A two-dimensional donor in a disc with a magnetic field and a Robin wall: local-energy bounds

In effective atomic units, H = ½(−i∇ + A)² − 1/r acts in the 2D continuum region r < 3, with ∂ψ/∂r = 0.25ψ at r = 3. The vector potential A_φ = 0.25r describes a uniform field B = 0.5. States go as e^(imφ). Bound E, the lowest level with m = 1, from both sides. Levels are counted within that sector.

Bounds are rounded outwards (lower ones down, upper ones up). Gaps come from the printed numbers.

Here ½(m/r + A_φ)² = 0.5/r² + 0.25 + 0.03125r².

Put r = 3x and write the radial function as r f(x). On 0 < x < 1,
  Hf = [−16x f″ − 48f′ − (96 − 72x − 81x³)f]/(288x).
The boundary condition is f′(1) = −(1/4)f(1). If f > 0 inside, E lies between the extremes of the local energy e = Hf/f (Barta). For e to stay finite, f needs f′(0) = −2f(0) (the cusp).

For f = a₀ + a₁x + a₂x² that means 2a₀ + a₁ = 0 and a₀ + 5a₁ + 9a₂ = 0, so f = 1 − 2x + x². It has a multiple zero at an end, and gives no two-sided bound.

Degree 4 allows:
  f = 18 − 36x + 36x² − 19x³ + 5x⁴,
  f′ = −36 + 72x − 57x² + 20x³,
  f″ = 72 − 114x + 60x²,
  288x·Hf = 144x − 1488x² + 3954x³ − 4764x⁴ + 3276x⁵ − 1539x⁶ + 405x⁷,
  e = (48 − 496x + 1318x² − 1588x³ + 1092x⁴ − 513x⁵ + 135x⁶)/(1728 − 3456x + 3456x² − 1824x³ + 480x⁴).
Expand both polynomials in x^j(1 − x)^(6 − j):
j | numerator | denominator | ratio
0 | 48 | 1728 | 0.0278
1 | −208 | 6912 | −0.0301
2 | −442 | 12096 | −0.0365
3 | −316 | 12000 | −0.0263
4 | −4 | 7104 | −0.0006
5 | −13 | 2400 | −0.0054
6 | −4 | 384 | −0.0104
The denominators are positive, so f has no other zero and e is a weighted mean of the ratios. Rows 2 and 0, rounded outwards, prove −0.0366 ≤ E ≤ 0.0278. Subdivision sharpens that to −0.0229 ≤ E ≤ 0.0278, with e least near x = 0.44.

Degree 6 does better:
  f = 36 − 72x + 75x² − 50x³ + 28x⁴ − 12x⁵ + 3x⁶,
  f′ = −72 + 150x − 150x² + 112x³ − 60x⁴ + 18x⁵,
  f″ = 150 − 300x + 336x² − 240x³ + 90x⁴,
  288x·Hf = −96x − 384x² + 2364x³ − 5400x⁴ + 6939x⁵ − 5202x⁶ + 2484x⁷ − 972x⁸ + 243x⁹,
  e = (−32 − 128x + 788x² − 1800x³ + 2313x⁴ − 1734x⁵ + 828x⁶ − 324x⁷ + 81x⁸)/(3456 − 6912x + 7200x² − 4800x³ + 2688x⁴ − 1152x⁵ + 288x⁶).
Expand both polynomials in x^j(1 − x)^(8 − j):
j | numerator | denominator | ratio
0 | −32 | 3456 | −0.0093
1 | −384 | 20736 | −0.0185
2 | −1004 | 55584 | −0.0181
3 | −1552 | 86784 | −0.0179
4 | −1587 | 86688 | −0.0183
5 | −994 | 57216 | −0.0174
6 | −260 | 24576 | −0.0106
7 | −42 | 6336 | −0.0066
8 | −8 | 768 | −0.0104
Rows 1 and 7, rounded outwards, prove −0.0186 ≤ E ≤ −0.0066. Subdivision sharpens that to −0.0176 ≤ E ≤ −0.0092, with e least near x = 0.40.

The next level in the sector is Δ ≈ 1.02 higher. Polynomials fitted to flatten e about a numerical solution's energy, checked exactly, give:
degree | lower | upper | gap/Δ | seconds
4 | −0.030 | 0.008 | 0.037 | 0.008
6 | −0.0136 | −0.0123 | 0.0013 | 0.01
8 | −0.013000 | −0.012987 | 1.3e-5 | 0.01
10 | −0.01299396 | −0.01299376 | 2.0e-7 | 0.02

At E ≈ −0.01299 the eigenfunction's series begins 1 − 2x + 2.09x² − 1.47x³ + 0.990x⁴ − 0.658x⁵, and f/36 begins 1 − 2x + 2.08x² − 1.39x³ + 0.778x⁴ − 0.333x⁵. The printed f of degree 6 has ⟨r⟩ ≈ 2.134, against 2.130 for the eigenfunction (both uncertified). Its bounds are 0.0082 Δ apart, while its mean energy is only 8.2e-6 Δ above E (from unrounded values).

The sector's lowest level of H + g/r is concave in g, with slope ⟨1/r⟩. Local-energy bounds put it above 0.0405 at g = 0.1, above −0.0680 at g = −0.1 and below −0.0129 at g = 0. The two chords give 0.534 ≤ ⟨1/r⟩ ≤ 0.551.